Handy–Bessis bounds for a planar rotor in the potential 3 cos φ + 12 cos 4φ

A planar rotor has H = n² + V in units of its rotational constant, with V = 3 cos φ + 12 cos 4φ and n = −i d/dφ on functions of period 2π. Bound the lowest level, E₀.

Bounds, including derived ones, are rounded outwards (lower ones down, upper ones up). Widths come from the printed numbers.

The lowest state has no node, so cₜ = ∫ψ cos tφ dφ are the moments of a positive measure. For a test function h, (H − E)h = R with
  R = −h″ + (3 cos φ + 12 cos 4φ − E)h.
At E = E₀, ∫Rψ dφ = 0. Taking h = cos tφ gives
  6cₜ₊₄ + 1.5cₜ₊₁ + [t² − E]cₜ + 1.5cₜ₋₁ + 6cₜ₋₄ = 0
With c₀ = 1, in terms of E, c₁, c₂ and c₃,
  c₄ = (E − 3c₁)/12
  c₅ = (−3 − 2c₁ + 2Ec₁ − 3c₂ − 12c₃)/12
  c₆ = (−3c₁ − 20c₂ + 2Ec₂ − 3c₃)/12
  c₇ = (−E − 45c₁ − 12c₂ − 72c₃ + 8Ec₃)/48
  c₈ = (−135 − 32E + 2E² + 102c₁ − 12Ec₁ + 9c₂)/144

Their Toeplitz matrix must be positive. Where that fails, some h has R > 0, which the integral above forbids at E₀. At E = −6.1,
  h = 18.8 + 2 cos φ + 4 cos 2φ + 3 cos 3φ − 9 cos 4φ + cos 5φ + cos 8φ
  h″ = −2 cos φ − 16 cos 2φ − 27 cos 3φ + 144 cos 4φ − 25 cos 5φ − 64 cos 8φ
  R = 63.68 + 100.6 cos φ + 71.9 cos 2φ + 49.8 cos 3φ + 38.7 cos 4φ + 29.6 cos 5φ + 25.5 cos 6φ + 19.5 cos 7φ + 16.1 cos 8φ + 7.5 cos 9φ + 6 cos 12φ
R is positive, with minimum 0.25 at φ ≈ ±1.86. As h > 0 too, the local energy E + R/h exceeds E, and E₀ > −6.1 (Barta).
At E = −4.7,
  h = 13.5 + 57.6 cos φ − 2 cos 2φ − 26 cos 3φ − 4 cos 4φ − 10 cos 5φ + cos 6φ + 2 cos 7φ − cos 8φ
  h″ = −57.6 cos φ + 8 cos 2φ + 234 cos 3φ + 64 cos 4φ + 250 cos 5φ − 36 cos 6φ − 98 cos 7φ + 64 cos 8φ
  R = 125.85 + 149.82 cos φ + 24 cos 2φ − 7.6 cos 3φ + 19.2 cos 4φ + 44.1 cos 5φ + 16.7 cos 6φ − 48.6 cos 7φ − 89.7 cos 8φ − 61.5 cos 9φ + 6 cos 10φ + 12 cos 11φ − 6 cos 12φ
R is positive, with minimum 0.65 at φ ≈ ±2.74. Here h changes sign at φ ≈ ±1.72. Kept only where h < 0, so that hR < 0, the test function is a trial state of energy below E, so E₀ < −4.7.
The table has the best bounds found as more moments are used, each with an exactly checked h. Diagonalization guides the search for E. The interval's width is relative to the first excitation energy, E₁ − E₀ ≈ 0.475.

moments up to | largest parity block | E₀ | width | seconds
harmonic 4 | 3 | [−14.19, 15.05] | 62 | 0.03
harmonic 6 | 4 | [−13.73, 10.10] | 50 | 0.02
harmonic 8 | 5 | [−8.28, 1.79] | 21 | 0.03
harmonic 10 | 6 | [−7.98, −1.32] | 14 | 0.03
harmonic 12 | 7 | [−6.01, −4.97] | 2.2 | 0.05
harmonic 14 | 8 | [−5.91, −5.41] | 1.1 | 0.06
harmonic 16 | 9 | [−5.693, −5.646] | 0.099 | 0.07
harmonic 20 | 11 | [−5.6706, −5.6691] | 0.0032 | 0.1
harmonic 24 | 13 | [−5.669880, −5.669850] | 6.3×10⁻⁵ | 0.2
harmonic 28 | 15 | [−5.66986522, −5.66986481] | 8.6×10⁻⁷ | 0.2

Let E* be the lowest level for V = 1.5 cos φ + 12 cos 4φ. With test functions h,
  R = −h″ + (1.5 cos φ + 12 cos 4φ − E)h
  6cₜ₊₄ + 0.75cₜ₊₁ + [t² − E]cₜ + 0.75cₜ₋₁ + 6cₜ₋₄ = 0
  c₄ = (2E − 3c₁)/24
  c₅ = (−3 − 4c₁ + 4Ec₁ − 3c₂ − 24c₃)/24
  c₆ = (−3c₁ − 40c₂ + 4Ec₂ − 3c₃)/24
Moments up to harmonic 28 put E* in [−4.62137385, −4.62137331], and E* − E₀ in [1.04849096, 1.04849191].